A ground-state bootstrap for a spin-½ chain with XXZ, ZXX, YXY, X and Z terms

Each site n ∈ ℤ has a spin ½, with Pauli matrices Xₙ, Yₙ, Zₙ, and

H = Σₙ [XₙXₙ₊₁Zₙ₊₂ + ZₙXₙ₊₁Xₙ₊₂ + 0.5 YₙXₙ₊₁Yₙ₊₂ − 0.5 (Xₙ + Zₙ)].

Without a trial state, bound ⟨ZₙXₙ₊₁Xₙ₊₂⟩ and the energy per site, e, in every translation-invariant ground state.

Bounds are rounded outwards (lower ones down, upper ones up). Widths and percentages come from the printed bounds.

A ground state is stationary and no local operator A can lower its energy, so ⟨[H, A]⟩ = 0 and ⟨A†[H, A]⟩ ≥ 0. Here

[H, Xₙ] = 2i(−0.5Yₙ + Xₙ₋₂Xₙ₋₁Yₙ − 0.5Yₙ₋₂Xₙ₋₁Zₙ + YₙXₙ₊₁Xₙ₊₂ − 0.5ZₙXₙ₊₁Yₙ₊₂),
[H, Yₙ] = 2i(0.5Xₙ − 0.5Zₙ − Xₙ₋₂Xₙ₋₁Xₙ + Zₙ₋₂Xₙ₋₁Zₙ + Xₙ₋₁ZₙZₙ₊₁ + 0.5Yₙ₋₁ZₙYₙ₊₁ + Zₙ₋₁ZₙXₙ₊₁ − XₙXₙ₊₁Xₙ₊₂ + ZₙXₙ₊₁Zₙ₊₂),
[H, Zₙ] = 2i(0.5Yₙ + 0.5Yₙ₋₂Xₙ₋₁Xₙ − Zₙ₋₂Xₙ₋₁Yₙ − Xₙ₋₁YₙZₙ₊₁ − 0.5Yₙ₋₁YₙYₙ₊₁ − Zₙ₋₁YₙXₙ₊₁ + 0.5XₙXₙ₊₁Yₙ₊₂ − YₙXₙ₊₁Zₙ₊₂).

A semidefinite program over locally translation-invariant density matrices on four spins gives only ⟨ZₙXₙ₊₁Xₙ₊₂⟩ ≤ 0.708. Each line adds one equation, or the real part of one inequality, rescaled and with its strings translated to the origin. It was picked for its gain and brevity, from up to 12 violated ones tried at that step. Its value at the previous optimum and the program's new bound follow. Any last steps that gained almost nothing are left out.
- A = 3Y₁X₂ + iY₁Y₂: ⟨11X₁ + 20Z₁ + 12X₁X₂ − 6X₁Z₂ − 6Z₁Z₂ − 40X₁X₂Z₃ − 11Y₁X₂Y₃ − 76Z₁X₂X₃ + 12X₁X₂Z₃Z₄ + 12Z₁X₂X₃Z₄⟩ ≥ 6 (was −53.74), and now ⟨ZₙXₙ₊₁Xₙ₊₂⟩ ≤ 0.428.
- A = 3Y₁X₂ + Z₁Y₂: ⟨5X₁ + 13Z₁ − 38X₁X₂Z₃ − 11Y₁X₂Y₃ + 12Y₁Y₂X₃ − 78Z₁X₂X₃ + 12Z₁X₂Z₄ + 12X₁X₃X₄⟩ ≥ 0 (was −6.39), and now ⟨ZₙXₙ₊₁Xₙ₊₂⟩ ≤ 0.408.

Starting afresh from e ≤ 1.517:
- A = 2Y₂ + iZ₁X₂: ⟨5X₁ + 9Z₁ − 26X₁X₂Z₃ − 4X₁Y₂Y₃ − 7Y₁X₂Y₃ + 8Y₁Y₂Z₃ − 30Z₁X₂X₃ + 8Z₁Y₂Y₃ − 8Z₁X₃X₄⟩ ≥ 0 (was −55.69), and now e ≤ 0.695.
- A = 3Y₁Z₂ + iZ₁Z₂: ⟨20X₁ + 9Z₁ − 6X₁X₂ + 12Z₁X₂ + 12X₁Z₃ − 58X₁X₂Z₃ − 20Y₁X₂Y₃ − 22Z₁X₂X₃ + 12X₁X₂X₃Z₄ + 6X₁Y₂X₃Y₄⟩ ≥ 6 (was −49.63), and now e ≤ 0.453.
- A = Z₁X₂ + 3iZ₁Y₂: ⟨19X₁ + 10Z₁ + 12X₁X₂ − 6X₁Z₂ − 20X₁X₂Z₃ − 21Y₁X₂Y₃ − 60Z₁X₂X₃ + 6Y₁X₂Y₃Z₄ + 12Z₁X₂X₃Z₄⟩ ≥ 6 (was −26.20), and now e ≤ 0.241.
No short condition was found that clearly improves ⟨ZₙXₙ₊₁Xₙ₊₂⟩ ≥ −0.708.

The state may be averaged over complex conjugation and over the Pauli strings that commute with H, which settles many equations. With the remaining ones that fit the window (for single strings A within it), and the inequalities of all A on k adjacent spins, the bounds are as follows. Widths are those of e, relative to the estimate |e| ≈ 1.26947 from the trial state below.

spins | k | equations | ⟨ZₙXₙ₊₁Xₙ₊₂⟩ | e | width / |e| | time
3 | 1 | 1 | −1 to 0.796 | −2.040 to 0.294 | 184% | 0.06 s
4 | 2 | 5 | −0.708 to 0.364 | −1.517 to −0.164 | 107% | 0.1 s
5 | 3 | 22 | −0.570 to 0.047 | −1.317 to −0.555 | 60% | 2 s
6 | 3 | 92 | −0.556 to 0.010 | −1.316 to −0.572 | 59% | 22 s

A matrix-product state of bond dimension 32 has ⟨ZₙXₙ₊₁Xₙ₊₂⟩ = −0.4560 and proves e ≤ −1.26947. On five spins:

conditions | ⟨ZₙXₙ₊₁Xₙ₊₂⟩
equations only | −0.572 to 0.572
equations, k = 1 | −0.572 to 0.490
equations, k = 2 | −0.572 to 0.303
equations, k = 3 | −0.570 to 0.047
e ≤ −1.26947 only | −0.569 to −0.408
equations, k = 3, e ≤ −1.26947 | −0.553 to −0.423

The interval from commutators, of width 0.617, is 3.8 times wider than the one from the trial energy, of width 0.161. On five spins positivity alone gives e ≥ −1.317, and commutators add nothing to these digits. Without a trial state, the best bounds are −0.556 ≤ ⟨ZₙXₙ₊₁Xₙ₊₂⟩ ≤ 0.010 and −1.316 ≤ e ≤ −0.572. They come from the first table's row for six spins. The programs' certificates are not printed.